Cutting a 12-site piece of the triangular lattice into fragments: lower bounds in the attractive Hubbard model

The sites, with one orbital each, lie on a triangular grid:

   1
 2   3   4       5
   6       7   8   9
    10  11  12

The 17 nearest-neighbour bonds are 1–2–3–4, 7–8–9, 10–11–12, 1–3, 2–6, 3–6, 4–7, 5–8, 5–9, 6–10, 7–11, 7–12 and 8–12. The Hamiltonian is H = −t Σ hᵢⱼ + U Σ nᵢ↑nᵢ↓, where hᵢⱼ = Σσ (c†ᵢσ cⱼσ + h.c.) hops along a bond. Here t = −1 and U = −6, so energies are in units of |t|.

We bound E₀, the lowest energy of this finite lattice model with 12 electrons, using interacting pieces of at most five sites.

Bounds are rounded outwards (lower ones down, upper ones up, after a tiny safety margin that can shift even round values). Gaps and percentages come from the printed numbers.

From above, the best determinant found gives −40.810 and a Lanczos vector of spin 0 over 853,776 determinants gives E₀ ≤ −42.524, with a hopping energy of −11.8. For a lower bound, put xᵢ = nᵢ − 1 and qᵢ = xᵢ²/2. Since Σxᵢ = 0, the on-site terms equal −6Σqᵢ, and any multiple μΣxᵢ can be subtracted. If H is cut into pieces, E₀ is at least the sum of their lowest eigenvalues, each taken over all electron numbers N and spins S (Anderson's bound).

Start with the bonds. Each term is shared equally among those of the 17 pieces that contain it. Here μ = 0. Like pieces share a row.

piece | how many | N, S | energy ≥
h₁₂ − 3q₁ − 2q₂ | 3 | 2, 0 | −3.6085
h₁₃ − 3q₁ − (3/2)q₃ | 5 | 2, 0 | −3.4197
h₂₃ − 2q₂ − (3/2)q₃ | 5 | 2, 0 | −3.0581
h₂₆ − 2(q₂ + q₆) | 2 | 2, 0 | −3.2361
h₅₉ − 3(q₅ + q₉) | 1 | 2, 0 | −4.0001
h₇₈ − (3/2)(q₇ + q₈) | 1 | 2, 0 | −2.8861

So E₀ ≥ −3×3.6085 − 5×3.4197 − 5×3.0581 − 2×3.2361 − 4.0001 − 2.8861 = −56.5729. The pieces' ground states disagree: ⟨q₇⟩ is 0.338 in {7, 8} but 0.373 in {4, 7} (the symmetry-averaged trial state has 0.407). Moving a little of a term to the piece where it contributes the higher energy raises the sum.

The next table tunes the shares, then adds a free-electron piece that spans the whole graph (its minimum is −Σ|one-electron levels|), and then lets overlapping pieces trade terms Sᵢ·Sⱼ, xᵢxⱼ and longer hops that cancel in the sum. Each entry has its own tuned μ. A piece that lies inside a larger one is dropped.

pieces | how many | sites in each | equal | tuned | free piece | trades | gap/hopping energy | seconds
bonds | 17 | 2 | −56.58 | −56.48 | −49.68 | −49.68 | 61% | 1.3
stars (a site and its neighbours) | 7 | 3–5 | −45.09 | −43.54 | −43.54 | −43.50 | 8.3% | 2.6
connected triples | 25 | 3 | −49.06 | −46.06 | −45.97 | −45.80 | 28% | 5.4
connected sets of four | 36 | 4 | −48.08 | −44.20 | −44.20 | −43.89 | 12% | 28

For the stars, the three steps remove 60%, 0% and 2% of the equal shares' gap.

Here is a whole certificate on the stars, with the shares from the column “tuned” rounded. Here μ = −0.15. A piece's slack is its mean in the trial state less its bound.

piece | copies | N, S | energy ≥ | slack
h₁₂ + h₁₃ + 0.99h₂₃ + 0.62h₂₆ + 0.53h₃₄ + 0.64h₃₆ − 6q₁ − 5.81q₂ − 5.72q₃ − 0.04q₄ − 0.92q₆ + 0.15(x₁ + x₂) + 0.14x₃ − 0.04x₄ − 0.01x₆ | 1 | 6, 0 | −11.166 | 0.107
0.01h₂₃ + 0.38h₂₆ + 0.36h₃₆ + 0.56h₆,₁₀ − 0.19q₂ + 0.07q₃ − 4.81q₆ − 0.89q₁₀ + 0.14x₆ + 0.03x₁₀ | 1 | 6, 0 | −3.574 | 0.197
0.47h₃₄ + 0.45h₄₇ − 0.35q₃ − 5.57q₄ + 0.08q₇ + 0.01x₃ + 0.22x₄ + 0.02x₇ | 1 | 4, 0 | −3.465 | 0.112
0.55(h₄₇ + h₈,₁₂) + 0.63h₇₈ + 0.71h₇,₁₁ + 1.04h₇,₁₂ + 0.64h₁₁,₁₂ − 0.39q₄ − 6.16q₇ − 0.55q₈ − 1.35q₁₁ − 5.75q₁₂ − 0.03x₄ + 0.17x₇ + 0.01x₈ + 0.08x₁₁ + 0.21x₁₂ | 1 | 4, 0 | −8.813 | 0.262
h₅₈ + h₅₉ + h₈₉ + 0.37h₇₈ − 0.05h₇,₁₂ + 0.45h₈,₁₂ − 6(q₅ + q₉) + 0.03q₇ − 5.45q₈ − 0.07q₁₂ + 0.15(x₅ + x₉) − 0.04x₇ + 0.14x₈ − 0.06x₁₂ | 1 | 5, 1/2 | −10.311 | 0.078
0.44h₆,₁₀ + 0.47h₁₀,₁₁ − 0.27q₆ − 4.17q₁₀ − 0.51q₁₁ + 0.02x₆ + 0.11x₁₀ | 1 | 4, 0 | −3.023 | 0.152
0.29h₇,₁₁ + 0.01h₇,₁₂ + 0.53h₁₀,₁₁ + 0.36h₁₁,₁₂ + 0.05q₇ − 0.94q₁₀ − 4.14q₁₁ − 0.18q₁₂ + 0.01x₁₀ + 0.07x₁₁ | 1 | 6, 0 | −3.215 | 0.134

So E₀ ≥ −11.166 − 3.574 − 3.465 − 8.813 − 10.311 − 3.023 − 3.215 = −43.567. The slacks add up to 1.042, which is this certificate's gap up to rounding, and 25% of that lies in the piece on {4, 7, 8, 11, 12}. The best entry in the table of all the cuts gives −43.50 ≤ E₀ ≤ −42.524.